A one-particle bond with moving nuclei: masses 150, 100 and 1 and charges 0.8, 0.8 and −1

In the 3D continuum (ħ = 1), three particles with masses 150, 100 and 1 and charges 0.8, 0.8 and −1 have
H = p₁²/300 + p₂²/200 + p₃²/2 + 0.64/r₁₂ − 0.8/r₁₃ − 0.8/r₂₃.
E is the bottom of the spectrum at zero total momentum.

Final and intermediate bounds are rounded outwards (lower ones down, upper ones up) unless uncertified, with their coefficients and those of P rounded in the safe direction. Gaps come from the printed bounds.

1. Trial states. Any state's mean energy bounds E from above. With R = r₁₂, take ψ² = Rⁿ exp(−r₁₃ − r₂₃ − (b − 1)R). Integrating out particle 3 leaves R the weight (3 + 3R + R²)Rⁿ⁺²e^(−bR), and a factor 1/r₁₃ replaces the bracket by 3 + 3R. Below, the integrals are in units of n!/bⁿ⁺¹. By parts, ψ = e^(−F) has ⟨pᵢ²⟩ = ⟨∇ᵢ²F⟩/2. With ⟨1/r₂₃⟩ = ⟨1/r₁₃⟩, that gives ⟨p₃²⟩ = ⟨1/r₁₃⟩ and ⟨p₁²⟩ = ⟨p₂²⟩ = ⟨2/r₁₃ + 2(b − 1)/R − n/R²⟩/4. The kinetic energy is T = (121/240)⟨1/r₁₃⟩ + (2(b − 1)⟨1/R⟩ − n⟨1/R²⟩)/480, and the net attraction is V = 1.6⟨1/r₁₃⟩ − 0.64⟨1/R⟩. The best dilation gives −V²/(4T). A scan up to n = 24 suggests the last of these:
n = 0, b = 1.3: the norm is 6/1.3² + 18/1.3³ + 24/1.3⁴ ≈ 20.1464, and ⟨1/r₁₃⟩ ≈ (6/1.3² + 18/1.3³)/20.1464 ≈ 0.58290 and ⟨1/R⟩ ≈ (3/1.3 + 6/1.3² + 6/1.3³)/20.1464 ≈ 0.42633.
So T ≤ 0.29442, V ≥ 0.65978 and E ≤ −0.65978²/(4·0.29442) ≤ −0.3696.
n = 5, b = 3.6: the norm is 126/3.6² + 1008/3.6³ + 3024/3.6⁴ ≈ 49.33128, and ⟨1/r₁₃⟩ ≈ (126/3.6² + 1008/3.6³)/49.33128 ≈ 0.635036, ⟨1/R⟩ ≈ (18/3.6 + 126/3.6² + 336/3.6³)/49.33128 ≈ 0.444421 and ⟨1/R²⟩ ≈ (3 + 18/3.6 + 42/3.6²)/49.33128 ≈ 0.227862.
So T ≤ 0.32261, V ≥ 0.73162 and E ≤ −0.73162²/(4·0.32261) ≤ −0.4147.
n = 17, b = 9: the norm is 1026/9² + 20520/9³ + 143640/9⁴ ≈ 62.70782, and ⟨1/r₁₃⟩ ≈ (1026/9² + 20520/9³)/62.70782 ≈ 0.650873, ⟨1/R⟩ ≈ (54/9 + 1026/9² + 6840/9³)/62.70782 ≈ 0.447303 and ⟨1/R²⟩ ≈ (3 + 54/9 + 342/9²)/62.70782 ≈ 0.210854.
So T ≤ 0.33560, V ≥ 0.75512 and E ≤ −0.75512²/(4·0.33560) ≤ −0.4247.

2. Fixed nuclei, from below. Dropping p₁² and p₂² can only lower E (Brattsev and Epstein). With r₁ and r₂ for r₁₃ and r₂₃, in units of length 5/4, E is at least 0.64 times the least value of ε + 0.8/R, where ε is the lowest level of h = −∇²/2 − 1/r₁ − 1/r₂ with centres R apart. Put ξ = (r₁ + r₂)/R, η = (r₂ − r₁)/R, x = η² and ψ = (ξ + c)^σ·e^(−pξ)P(x), with σ = 2R/(2p) − 1. Then hψ/ψ + 2p²/R² = (GP/P − f)/(2r₁r₂), where y = 1/(ξ + c),
f = σ[2pc + σ + 1 − 2(p(c² − 1) + cσ)y + (σ − 1)(c² − 1)y²] and GP = (1 − x)(p²P − 2P′ − 4xP″) + 4xP′.
By Barta's inequality, P > 0 and GP ≥ P·max f prove that h is at least −2p²/R². P comes from the power series, and a polynomial is nonnegative on [0, 1] if its coefficients' running sums are.
R = 1.1, p = 0.928: σ = 2.2/1.856 − 1 ≈ 0.18534, and c = 0.92 gives f ≤ 0.5362 − 0.0103y + 0.0232y² ≤ 0.5372 for 0 < y ≤ 1/1.92. P = 1 + 0.16x has GP − 0.5372P = 0.003984 + 0.15065344x − 0.13778944x² ≥ 0. So R²ε ≥ −1.722368.
R = 2.2, p = 1.61: σ = 4.4/3.22 − 1 ≈ 0.36646, and c = 0.9 gives f ≤ 1.563 − 0.017y + 0.045y² ≤ 1.567 for 0 < y ≤ 1/1.9. P = 1 + 0.51x + 0.08x² has GP − 1.567P = 0.0051 + 0.030701x + 0.360037x² − 0.207368x³ ≥ 0. So R²ε ≥ −5.1842.
R = 5.3, p = 3.18: σ = 10.6/6.36 − 1 ≈ 0.66667, and c = 0.9 gives f ≤ 4.928 + 0.006y + 0.043y² ≤ 4.944 for 0 < y ≤ 1/1.9. P = 1 + 2.58x + 1.55x² + 0.43x³ has GP − 4.944P = 0.0084 + 0.102072x + 0.021028x² + 4.608192x³ − 4.348332x⁴ ≥ 0. So R²ε ≥ −20.2248.

3. Between those distances. R²ε is concave, since in units of R the operator R²h is linear in R. So it lies above its chords, and for U = ε + 0.8/R:
R ≤ 0.64: the united atom gives R²ε ≥ −2R², and U ≥ −0.75.
0.64 to 1.1: R²ε ≥ 0.437 − 1.964R, so U ≥ 0.437/R² − 1.164/R ≥ −0.776, with the minimum at R ≈ 0.751.
1.1 to 2.2: R²ε ≥ 1.740 − 3.148R, so U ≥ 1.740/R² − 2.348/R ≥ −0.793, with the minimum at R ≈ 1.48.
2.2 to 5.3: R²ε ≥ 5.490 − 4.852R, so U ≥ 5.490/R² − 4.052/R ≥ −0.748, with the minimum at R ≈ 2.71.
R ≥ 5.3: ε rises with R (Lieb and Simon), so U ≥ −20.2248/5.3² = −0.72.
So E ≥ −0.64·0.793 ≥ −0.5076.

Result: −0.5076 ≤ E ≤ −0.4247. The gap is 19.5% of the trial state's total binding, 0.4247. The continuum starts with the atom of particles 1 and 3, at −(150/151)·0.8²/2 = −48/151. So the system is bound by at least 0.1068, against 0.0517 from n = 0. The exact fixed-nucleus curve, which guided each R and p, would give −0.458 as the lower bound (uncertified).

Second case. Three particles with masses 150, 100 and 1 and charges 0.9, 0.9 and −1 have
H = p₁²/300 + p₂²/200 + p₃²/2 + 0.81/r₁₂ − 0.9/r₁₃ − 0.9/r₂₃.

1. Trial states. The kinetic energy is T = (121/240)⟨1/r₁₃⟩ + (2(b − 1)⟨1/R⟩ − n⟨1/R²⟩)/480, and the net attraction is V = 1.8⟨1/r₁₃⟩ − 0.81⟨1/R⟩. The best dilation gives −V²/(4T). A scan up to n = 24 suggests the last of these:
n = 0, b = 1.2: the norm is 6/1.2² + 18/1.2³ + 24/1.2⁴ ≈ 26.1574, and ⟨1/r₁₃⟩ ≈ (6/1.2² + 18/1.2³)/26.1574 ≈ 0.55752 and ⟨1/R⟩ ≈ (3/1.2 + 6/1.2² + 6/1.2³)/26.1574 ≈ 0.38761.
So T ≤ 0.28141, V ≥ 0.68957 and E ≤ −0.68957²/(4·0.28141) ≤ −0.4224.
n = 6, b = 3.8: the norm is 168/3.8² + 1512/3.8³ + 5040/3.8⁴ ≈ 63.36047, and ⟨1/r₁₃⟩ ≈ (168/3.8² + 1512/3.8³)/63.36047 ≈ 0.618515, ⟨1/R⟩ ≈ (21/3.8 + 168/3.8² + 504/3.8³)/63.36047 ≈ 0.415806 and ⟨1/R²⟩ ≈ (3 + 21/3.8 + 56/3.8²)/63.36047 ≈ 0.195776.
So T ≤ 0.31424, V ≥ 0.77652 and E ≤ −0.77652²/(4·0.31424) ≤ −0.4797.
n = 19, b = 9: the norm is 1260/9² + 27720/9³ + 212520/9⁴ ≈ 85.9717, and ⟨1/r₁₃⟩ ≈ (1260/9² + 27720/9³)/85.9717 ≈ 0.62323, ⟨1/R⟩ ≈ (60/9 + 1260/9² + 9240/9³)/85.9717 ≈ 0.40591 and ⟨1/R²⟩ ≈ (3 + 60/9 + 420/9²)/85.9717 ≈ 0.17275.
So T ≤ 0.32091, V ≥ 0.79302 and E ≤ −0.79302²/(4·0.32091) ≤ −0.4899.

2. Fixed nuclei, from below. With r₁ and r₂ for r₁₃ and r₂₃, in units of length 10/9, E is at least 0.81 times the least value of ε + 0.9/R, where ε is the lowest level of h = −∇²/2 − 1/r₁ − 1/r₂ with centres R apart.
R = 1.3, p = 1.07: σ = 2.6/2.14 − 1 ≈ 0.21495, and c = 0.9 gives f ≤ 0.676 + 0.005y + 0.033y² ≤ 0.688 for 0 < y ≤ 1/1.9. P = 1 + 0.22x has GP − 0.688P = 0.0169 + 0.275618x − 0.251878x² ≥ 0. So R²ε ≥ −2.2898.
R = 2.8, p = 1.93: σ = 5.6/3.86 − 1 ≈ 0.45078, and c = 0.9 gives f ≤ 2.220 − 0.035y + 0.048y² ≤ 2.22 for 0 < y ≤ 1/1.9. P = 1 + 0.752x + 0.159x² has GP − 2.22P = 0.0009 + 0.0107848x + 0.6181543x² − 0.5922591x³ ≥ 0. So R²ε ≥ −7.4498.
R = 6.8, p = 3.9: σ = 13.6/7.8 − 1 ≈ 0.74359, and c = 0.9 gives f ≤ 6.517 + 0.107y + 0.037y² ≤ 6.584 for 0 < y ≤ 1/1.9. P = 1 + 4.31x + 3.98x² + 1.61x³ + 0.37x⁴ has GP − 6.584P = 0.006 + 0.06806x + 0.07638x² + 0.25206x³ + 5.34352x⁴ − 5.6277x⁵ ≥ 0. So R²ε ≥ −30.42.

3. Between those distances. R²ε is concave, since in units of R the operator R²h is linear in R. So it lies above its chords, and for U = ε + 0.9/R:
R ≤ 0.68: the united atom gives R²ε ≥ −2R², and U ≥ −0.677.
0.68 to 1.3: R²ε ≥ 0.572 − 2.202R, so U ≥ 0.572/R² − 1.302/R ≥ −0.741, with the minimum at R ≈ 0.879.
1.3 to 2.8: R²ε ≥ 2.182 − 3.44R, so U ≥ 2.182/R² − 2.54/R ≥ −0.740, with the minimum at R ≈ 1.72.
2.8 to 6.8: R²ε ≥ 8.630 − 5.743R, so U ≥ 8.630/R² − 4.843/R ≥ −0.680, with the minimum at R ≈ 3.56.
R ≥ 6.8: ε rises with R (Lieb and Simon), so U ≥ −30.42/6.8² ≥ −0.658.
So E ≥ −0.81·0.741 ≥ −0.6003.

Result: −0.6003 ≤ E ≤ −0.4899. The gap is 22.5% of the trial state's total binding, 0.4899. The continuum starts with the atom of particles 1 and 3, at −(150/151)·0.9²/2 = −243/604. So the system is bound by at least 0.0875, against 0.0200 from n = 0. The exact fixed-nucleus curve would give −0.531 as the lower bound (uncertified).